Is the CCSD density matrix that of any state? Disilene (H₂SiSiH₂) with Si–H at 2.5 Å, (10e, 10o)

The model geometry is C2h, with these bond lengths in Å: Si1–Si2 2.15; Si1–H1, Si1–H2, Si2–H3, Si2–H4 1.49. Angle: H1–Si1–Si2 120°. Dihedrals: H1–Si1–Si2–H3 31°, H2–Si1–Si2–H3 180°. From there Si1–H1, Si1–H2, Si2–H3 and Si2–H4 are set to 2.5 Å, the pieces moving rigidly. H is the Coulomb Hamiltonian of 10 electrons in the 10 natural orbitals of a ¹Ag CASSCF/cc-pVDZ solution, with 11 inner orbitals (5 ag, 1 bg, 1 au, 4 bu) kept full. This finite model is defined by its integrals in double precision, and its lower bounds say nothing about the continuum.

Orbitals (C2h labels; main atomic weights):
1 (bu): mixed; Si 3s 64%, Si 3p 25%
2 (bu): π(Si1–Si2); Si 3p 82%, H 1s 17%
3 (ag): σ(Si–Si, Si–H); H 1s 51%, Si 3p 39%
4 (au): mixed; Si 3p 50%, H 1s 50%
5 (bg): σ(Si–H); H 1s 74%, Si 3p 25%
6 (bu): σ*(Si–Si, Si–H); H 1s 71%, Si 3p 16%
7 (ag): σ*(Si–H); H 1s 45%, Si 3p 37%
8 (au): mixed; Si 3p 50%, H 1s 50%
9 (ag): π*(Si1–Si2); Si 3p 95%
10 (bg): mixed; Si 3p 73%, H 1s 25%

The determinant Φ with occupations |2222200000⟩ lies at −579.6264 hartree. E is H's lowest singlet eigenvalue, in millihartree (mEh) from there, and −E will be called the correlation energy. Which positivity conditions do the CCSD moments break, and does that take the CCSD energy below E?

Energy bounds are rounded outwards (lower ones down, upper ones up), and the Hartree–Fock, MP2, CCSD and CCSD(T) energies towards E. The bounds' gaps, and the percentages that follow, come from the printed numbers.

⟨H⟩ is linear in the one- and two-electron density matrices (the moments), so its minimum under conditions that every state obeys is a lower bound, here certified in interval arithmetic. The minimizing moments are called the optimum. With annihilators a, occupations n = a†a and their total N, ⟨B†B⟩ ≥ 0 for any linear combination B of monomials aa (D), a†a† (Q) or a†a (G). For aaa (T1) or a†aa (T2), the three-electron terms cancel in ⟨B†B + BB†⟩ ≥ 0. The moments are spin-invariant, and obey the sum rules ⟨X(N − 10)⟩ = ⟨XS_z⟩ = 0 for X = 1 or a†a.

Full CI (4,936 ¹Ag functions) gives a state Ψ with the leading weights |2222200000⟩ 0.538, |2212110100⟩ 0.047, |2221111000⟩ 0.044, |2222020000⟩ 0.037, |2211201100⟩ 0.023, |2121210100⟩ 0.014. Another singlet lies only about 63 mEh higher, so an optimum may resemble a mixture of states more than Ψ. Ψ proves E ≤ −244.60 and is numerically exact, so a lower bound's gap to that is its own slack. MP2, CCSD (iterated from the CISD amplitudes) and CCSD(T) are floating-point values for the same H, on the restricted Hartree–Fock solution that Φ relaxes to. Its HOMO–LUMO gap is 0.26 hartree. In mEh from Φ, it lies at −2.84, MP2 at −128.98, CCSD at −233.85 and CCSD(T) at −240.64.

The CCSD moments are symmetrized matrix elements between its left (Λ) and right states. They obey the sum rules and give its energy, but since the two states differ, squares need not be positive. Like the optima, they are uncertified. In this selection, n with no arrow counts both spins, and S is an orbital's spin.
rounded mean of | Ψ | CCSD | DQG+T1+T2 | DQG
n₁ | 1.905 | 1.904 | 1.901 | 1.879
n₂ | 1.800 | 1.836 | 1.772 | 1.673
n₃ | 1.762 | 1.782 | 1.752 | 1.731
n₄ | 1.759 | 1.778 | 1.753 | 1.750
n₅ | 1.641 | 1.674 | 1.626 | 1.586
n₆ | 0.394 | 0.357 | 0.417 | 0.531
n₇ | 0.278 | 0.245 | 0.292 | 0.314
n₈ | 0.243 | 0.216 | 0.258 | 0.284
n₉ | 0.114 | 0.109 | 0.122 | 0.143
n₁₀ | 0.104 | 0.099 | 0.106 | 0.109
a†₆↑a†₆↓a₅↓a₅↑ | −0.184 | −0.199 | −0.184 | −0.218
a†₉↑a†₉↓a₂↓a₂↑ | −0.131 | −0.134 | −0.131 | −0.136
a†₆↑a†₆↓a₃↓a₃↑ | −0.099 | −0.092 | −0.097 | −0.080
S₆·S₈ | −0.058 | −0.062 | −0.061 | −0.068
S₆·S₇ | −0.053 | −0.058 | −0.055 | −0.034

An eigenvalue is the least value of a condition's mean square over B with coefficients of norm 1. For the CCSD moments:
condition | eigenvalue | its operator B
D | −0.0031 | 0.59 a₇↓a₇↑ − 0.46 a₆↓a₆↑ + 0.43 a₈↓a₈↑ + 0.31 a₁₀↓a₁₀↑ + 0.26 a₉↓a₇↑ + …
Q | −0.0031 | 0.72 a†₄↑a†₄↓ − 0.60 a†₅↑a†₅↓ + 0.19 a†₃↑a†₃↓ + 0.16 a†₁↑a†₁↓ + 0.12 a†₂↑a†₂↓ + …
G | −0.0033 | 0.51 a†₄↑a₇↑ + 0.51 a†₄↓a₇↓ − 0.34 a†₅↑a₆↑ − 0.34 a†₅↓a₆↓ + 0.21 a†₃↑a₈↑ + …
T1 | −0.00042 | 0.57 a₁₀↑a₄↓a₄↑ − 0.50 a₁₀↑a₅↓a₅↑ + 0.19 a₇↑a₅↑a₃↓ − 0.19 a₉↑a₄↑a₂↓ − 0.16 a₇↑a₄↑a₂↓ + …
T2 | −0.024 | 0.33 n₆↓a₅↑ + 0.30 n₆↑a₅↑ − 0.27 a†₅↓a₆↓a₆↑ + 0.23 n₈↑a₅↑ + 0.23 n₈↓a₅↑ + …

CCSD violates D, for example on orbitals 4 [mixed], 5 [σ(Si–H)], 6 [σ*(Si–Si, Si–H)] and 7 [σ*(Si–H)]. Take B₁ = a₅↑a₄↑ and B₂ = a₇↑a₆↑.
rounded mean of | Ψ | CCSD
B₁†B₁ = n₄↑n₅↑ | 0.71999 | 0.72648
B₂†B₂ = n₆↑n₇↑ | 0.02648 | 0.00080
B₁†B₂ = a†₄↑a†₅↑a₇↑a₆↑ | −0.01530 | −0.02528
In the last column the cross term's size exceeds the Cauchy–Schwarz limit √(0.72648×0.00080) = 0.02411. For B = B₁ + 25B₂, ⟨B†B⟩ = 0.72648 + 625×0.00080 − 50×0.02528 = −0.03752, against 16.50499 in Ψ.

CCSD violates Q, for example on orbitals 4 [mixed], 5 [σ(Si–H)] and 6 [σ*(Si–Si, Si–H)]. Take B₁ = a†₆↑a†₆↓, B₂ = a†₅↑a†₅↓ and B₃ = a†₄↑a†₄↓.
rounded mean of | Ψ | CCSD
B₁†B₁ = (1−n₆↑)(1−n₆↓) = 1 − n₆↑ − n₆↓ + n₆↑n₆↓ | 0.7036 | 0.7181
B₂†B₂ = (1−n₅↑)(1−n₅↓) = 1 − n₅↑ − n₅↓ + n₅↑n₅↓ | 0.0854 | 0.0662
B₃†B₃ = (1−n₄↑)(1−n₄↓) = 1 − n₄↑ − n₄↓ + n₄↑n₄↓ | 0.0416 | 0.0298
B₁†B₂ = a₆↓a₆↑a†₅↑a†₅↓ = a†₅↑a†₅↓a₆↓a₆↑ | −0.1845 | −0.1991
B₁†B₃ = a₆↓a₆↑a†₄↑a†₄↓ = a†₄↑a†₄↓a₆↓a₆↑ | −0.0824 | −0.0745
B₂†B₃ = a₅↓a₅↑a†₄↑a†₄↓ = a†₄↑a†₄↓a₅↓a₅↑ | 0.0347 | 0.0377
For B = B₁ + 5B₂ − 4B₃, the last column gives ⟨B†B⟩ = 0.7181 + 25×0.0662 + 16×0.0298 − 10×0.1991 + 8×0.0745 − 40×0.0377 = −0.0531, against 0.9304 in Ψ.

CCSD violates G, for example on orbitals 3 [σ(Si–Si, Si–H)], 5 [σ(Si–H)], 6 [σ*(Si–Si, Si–H)] and 8 [mixed]. Take B₁ = a†₈↑a₃↓, B₂ = a†₅↑a₆↓ and B₃ = a†₃↑a₈↓.
rounded mean of | Ψ | CCSD
B₁†B₁ = n₃↓(1−n₈↑) = n₃↓ − n₃↓n₈↑ | 0.80800 | 0.82686
B₂†B₂ = (1−n₅↑)n₆↓ = n₆↓ − n₅↑n₆↓ | 0.10798 | 0.09571
B₃†B₃ = (1−n₃↑)n₈↓ = n₈↓ − n₃↑n₈↓ | 0.04846 | 0.04363
B₁†B₂ = a†₃↓a₈↑a†₅↑a₆↓ = −a†₃↓a†₅↑a₈↑a₆↓ | 0.11918 | 0.12531
B₁†B₃ = a†₃↓a₈↑a†₃↑a₈↓ = −a†₃↑a†₃↓a₈↓a₈↑ | 0.08178 | 0.10445
B₂†B₃ = a†₆↓a₅↑a†₃↑a₈↓ = −a†₃↑a†₆↓a₈↓a₅↑ | 0.04971 | 0.06421
For B = B₁ + 18B₂ − 29B₃, the last column gives ⟨B†B⟩ = 0.82686 + 324×0.09571 + 841×0.04363 + 36×0.12531 − 58×0.10445 − 1044×0.06421 = −0.05245, against 24.19838 in Ψ.

The lower bounds L are:
conditions | L | gap over −E | seconds
DQ | −1933.25 | 690% | 0.3
DQG | −283.47 | 16% | 0.3
DQG+T1 | −262.78 | 7.4% | 1.3
DQG+T1+T2 | −248.30 | 1.5% | 10
Each comes with an identity ⟨H⟩ − L = a sum of squares, which holds for any moments that obey the sum rules. Split by condition, the certificates found give, in mEh:
certificate | moments | D | Q | G | T1 | T2 | rounding | ⟨H⟩ − L
DQ | Ψ | 821.82 | 866.82 | – | – | – | 0.01 | 1688.65
DQ | CCSD | 825.82 | 873.58 | – | – | – | 0.00 | 1699.40
DQG | Ψ | 4.63 | 5.45 | 28.79 | – | – | 0.00 | 38.87
DQG | CCSD | 4.96 | 6.74 | 37.92 | – | – | 0.00 | 49.62
DQG+T1 | Ψ | 0.69 | 0.90 | 6.20 | 10.38 | – | 0.01 | 18.18
DQG+T1 | CCSD | 1.25 | 1.72 | 11.37 | 14.60 | – | −0.01 | 28.93
DQG+T1+T2 | Ψ | 0.12 | 0.31 | 0.53 | 0.32 | 2.42 | 0.00 | 3.70
DQG+T1+T2 | CCSD | 0.47 | 1.43 | 2.01 | 0.63 | 9.92 | −0.01 | 14.45

CCSD is at least 10.75 mEh above E (about 4.4% of −E), although no state has its moments. CCSD(T) is at least 3.96 mEh above E (about 1.6% of −E). MP2 is at least 115.62 mEh above E (about 47% of −E).